Quantum Max Cut on a graph with 6 vertices and 7 edges

On 6 qubits, hᵢⱼ = (1 − SWAPᵢⱼ)/2 projects on a singlet. Bound the top eigenvalue λ of Σ hᵢⱼ over the 7 edges 1–2, 2–3, 2–4, 3–4, 3–6, 4–5, 5–6.

Bounds are rounded outwards (lower ones down, upper ones up). Percentages come from the printed bounds, and the share of λ that the matching achieves is rounded down.

Any state's score bounds λ from below. A maximum cut, {1,4,6} | {2,3,5}, misses 2–3, and scores 6/2 as a product state. Singlets on the matching 1–2, 3–6, 4–5 leave 1/4 on the other edges, and score 3 + 4/4 = 4.

From above, a star of d edges has Σh ≤ (d+1)/2, so the positive parts of 2⟨h⟩ − 1 form a fractional matching. Its dual, yᵢ + yⱼ ≥ 1 with y = 1 on {2,4,6} (0 elsewhere), gives λ ≤ (7 + 3)/2 = 5.

Squares of Hermitian operators are nonnegative, and expand by h² = h and {hᵢⱼ, hᵢₖ} = (hᵢⱼ + hᵢₖ − hⱼₖ)/2. Images are under (3 4)(5 6).
  (10 − 7h₁₂ − 4(h₂₃ + h₂₄))² = 100 − 63h₁₂ − 42(h₂₃ + h₂₄) − 14(h₁₃ + h₁₄) − 8h₃₄, weight 10
  (9 − 3h₂₃ − 5h₃₄ − 6h₃₆)² = 81 − 28.5h₂₃ − 42.5h₃₄ − 48h₃₆ − 7.5h₂₄ − 9h₂₆ − 15h₄₆, weight 7, 2 images
  (3 − 2(h₃₆ + h₅₆))² = 9 − 6(h₃₆ + h₅₆) − 2h₃₅, weight 56, 2 images
The weighted sum is ≥ 0, with constant 10×100 + 2×7×81 + 2×56×9 = 3142. Dropping non-edges, each coefficient of −h should reach 672:
  1–2: 10×63 = 630, short by 42
  2–3, 2–4: 10×42 + 7×28.5 + 7×7.5 = 672
  3–4: 10×8 + 2×7×42.5 = 675
  3–6, 4–5: 7×48 + 56×6 = 672
  5–6: 2×56×6 = 672
Since h ≤ 1, λ ≤ (3142 + 42)/672 < 4.7381.

Diagonalization certifies 4.55274 ≤ λ ≤ 4.55275. Measured from the lower end, the stars are 9.8% off and these squares 4.1%. At level k of a hierarchy, a semidefinite program finds the best sum of squares of degree-k polynomials in Paulis or swaps:
  Pauli level 1 (9 moments): λ ≤ 5.7783, 27% off
  swap level 1 (34 moments): λ ≤ 4.55275, <0.001% off
  Pauli level 2 (34 moments): λ ≤ 4.55275, <0.001% off
  swap level 2 (43 moments, 0.1 s): λ ≤ 4.55275, <0.001% off

Total spin 3 scores 0. For each lower total spin S, the top eigenvalue, and its bound from swap level 1 with ⟨hS²⟩ = S(S+1)⟨h⟩ imposed:
  S = 2, irrep [5,1], dimension 6 − 1 = 5: x/2 ≈ 2.309, where x² − 7x + 11 = 0; bound 2.310
  S = 1, irrep [4,2], dimension 15 − 6 = 9: x/2 ≈ 3.769, where x⁴ − 21x³ + 160x² − 523x + 617 = 0; bound 3.821
  S = 0, irrep [3,3], dimension 20 − 15 = 5: x/2 ≈ 4.553, where x³ − 18x² + 99x − 164 = 0; bound 4.553
Only S = 0 has a bound reaching λ.

By the printed squares alone, the matching achieves 4/4.7381 ≥ 84.4% of λ.